Landau levels with both Rashba and Dresselhaus coupling

An electron in the continuum plane has H = ½π² + (σ_xπ_y − σ_yπ_x) + 0.1(σ_xπ_x − σ_yπ_y) + 0.25σ_z, with π = p + 0.25(−y, x) for a field B = 0.5, Pauli matrices σ and ħ = m = e = 1. With n the Landau index, the parity (−1)ⁿσ_z is conserved. Enclose E, the lowest Landau level of parity −1.

Bounds, including intermediate ones, are rounded outwards (lower ones down, upper ones up). Relative gaps and percentages come from the printed numbers.

The state (n, σ_z) has energy ½(n + ½) + 0.25σ_z. The Rashba term joins (n, ↑) to (n + 1, ↓), with the squared element 2·0.5·1²(n + 1) = (n + 1). The Dresselhaus term joins (n, ↓) to (n + 1, ↑), with 0.01(n + 1). The sector is a chain with energies aᵢ and bonds bᵢ from i to i + 1:
i | n, spin | aᵢ | bᵢ²
0 | 0, ↓ | 0 | 0.01
1 | 1, ↑ | 1 | 2
2 | 2, ↓ | 1 | 0.03
3 | 3, ↑ | 2 | 4
4 | 4, ↓ | 2 | 0.05
5 | 5, ↑ | 3 | 6
6 | 6, ↓ | 3 | 0.07
7 | 7, ↑ | 4 | 8
8 | 8, ↓ | 4 | 0.09
9 | 9, ↑ | 5 | 10

Completing the square on the lowering operator leaves 0.25 + 0.25 − 2 = −1.5 for ↑ and 0.25 − 0.25 − 0.02 = −0.02 for ↓, so H ≥ −1.5.

Cutting the chain gives upper bounds. For lower bounds, Cauchy–Schwarz trades each bond b of the tail for shifts −w and −b²/w of its two sites. If the tail then stays above ε, there are at most as many levels below ε as negative pivots dᵢ = aᵢ − ε − bᵢ²/dᵢ₊₁.

Keep 4 sites, with w alternating between 2 and 0.035 from b₃ on. Site 4 becomes 2 − 0.035 − 4/2 ≥ −0.035, and site 5 becomes 3 − 2 − 0.05/0.035 ≥ −0.429. Every two sites these rise by 0 and 0.43. At ε = −0.459:
  d₃ = 2.459 − 2 ≈ 0.459
  d₂ = 1.459 − 0.03/0.459 ≈ 1.39364
  d₁ = 1.459 − 2/1.39364 ≈ 0.0239
  d₀ = 0.459 − 0.01/0.0239 ≈ 0.041
With no negative pivots, E ≥ −0.459. The plain cut at ε = −0.431 has
  d₃ = 2.431
  d₂ = 1.431 − 0.03/2.431 ≈ 1.41866
  d₁ = 1.431 − 2/1.41866 ≈ 0.02122
  d₀ = 0.431 − 0.01/0.02122 ≈ −0.040
With one negative pivot, E ≤ −0.431.

Keep 8 sites, with w alternating between 2 and 0.027 from b₇ on. Site 8 becomes 4 − 0.027 − 8/2 ≥ −0.0270000, and site 9 becomes 5 − 2 − 0.09/0.027 ≥ −0.3333334. Every two sites these rise by 0 and 0.26. At ε = −0.4445157:
  d₇ = 4.4445157 − 2 ≈ 2.4445157
  d₆ = 3.4445157 − 0.07/2.4445157 ≈ 3.415880171
  d₅ = 3.4445157 − 6/3.415880171 ≈ 1.688013803
  d₄ = 2.4445157 − 0.05/1.688013803 ≈ 2.4148950891
  d₃ = 2.4445157 − 4/2.4148950891 ≈ 0.788129045
  d₂ = 1.4445157 − 0.03/0.788129045 ≈ 1.4064508676
  d₁ = 1.4445157 − 2/1.4064508676 ≈ 0.022496598
  d₀ = 0.4445157 − 0.01/0.022496598 ≈ 0.0000040
With no negative pivots, E ≥ −0.4445157. The plain cut at ε = −0.4445138 has
  d₇ = 4.4445138
  d₆ = 3.4445138 − 0.07/4.4445 ≈ 3.428764
  d₅ = 3.4445138 − 6/3.428764 ≈ 1.6946121
  d₄ = 2.4445138 − 0.05/1.6946121 ≈ 2.415008523
  d₃ = 2.4445138 − 4/2.415008523 ≈ 0.78820495
  d₂ = 1.4445138 − 0.03/0.78820495 ≈ 1.406452633
  d₁ = 1.4445138 − 2/1.406452633 ≈ 0.022496483
  d₀ = 0.4445138 − 0.01/0.022496483 ≈ −0.00000013
With one negative pivot, E ≤ −0.4445138.

In exact arithmetic, with gaps relative to the cyclotron energy 0.5:
sites | first w | lower | upper | relative gap | seconds
1 | 1.1 | −1.2 | 0.1 | 2.6 | 0.02
2 | 2 | −1.1 | 0.0 | 2.2 | 0.03
3 | 0.066 | −0.459 | −0.425 | 0.068 | 0.04
4 | 2 | −0.459 | −0.431 | 0.056 | 0.04
5 | 0.035 | −0.44461 | −0.44406 | 0.0011 | 0.04
6 | 2 | −0.44460 | −0.44428 | 6.4e-4 | 0.04
8 | 2 | −0.4445157 | −0.4445138 | 3.8e-6 | 0.04
10 | 2 | −0.4445153149 | −0.4445153093 | 1.1e-8 | 0.04

The eigenstate's weights on sites 0 to 7 are about 0.0236, 0.4662, 0.4714, 0.0227, 0.0156, 2.7e-4, 1.4e-4 and 1.4e-6 (uncertified). The unrounded weights of all sites give ⟨σ_z⟩ ≈ −0.021. Second-order perturbation theory from site 0 gives 0 − 0.01/1 ≈ −0.010, which is above the best upper bound by 87% of 0.5.

The first three levels of each parity:
parity | level | lower | upper
+1 | 1 | −0.51972 | −0.51971
+1 | 2 | −0.23867 | −0.23866
+1 | 3 | 0.25275 | 0.25276
−1 | 1 | −0.44452 | −0.44451
−1 | 2 | −0.01977 | −0.01976
−1 | 3 | 0.01825 | 0.01826
The ground level has parity +1, and the first gap lies between 0.07519 and 0.07521, against 0.5 without spin–orbit coupling.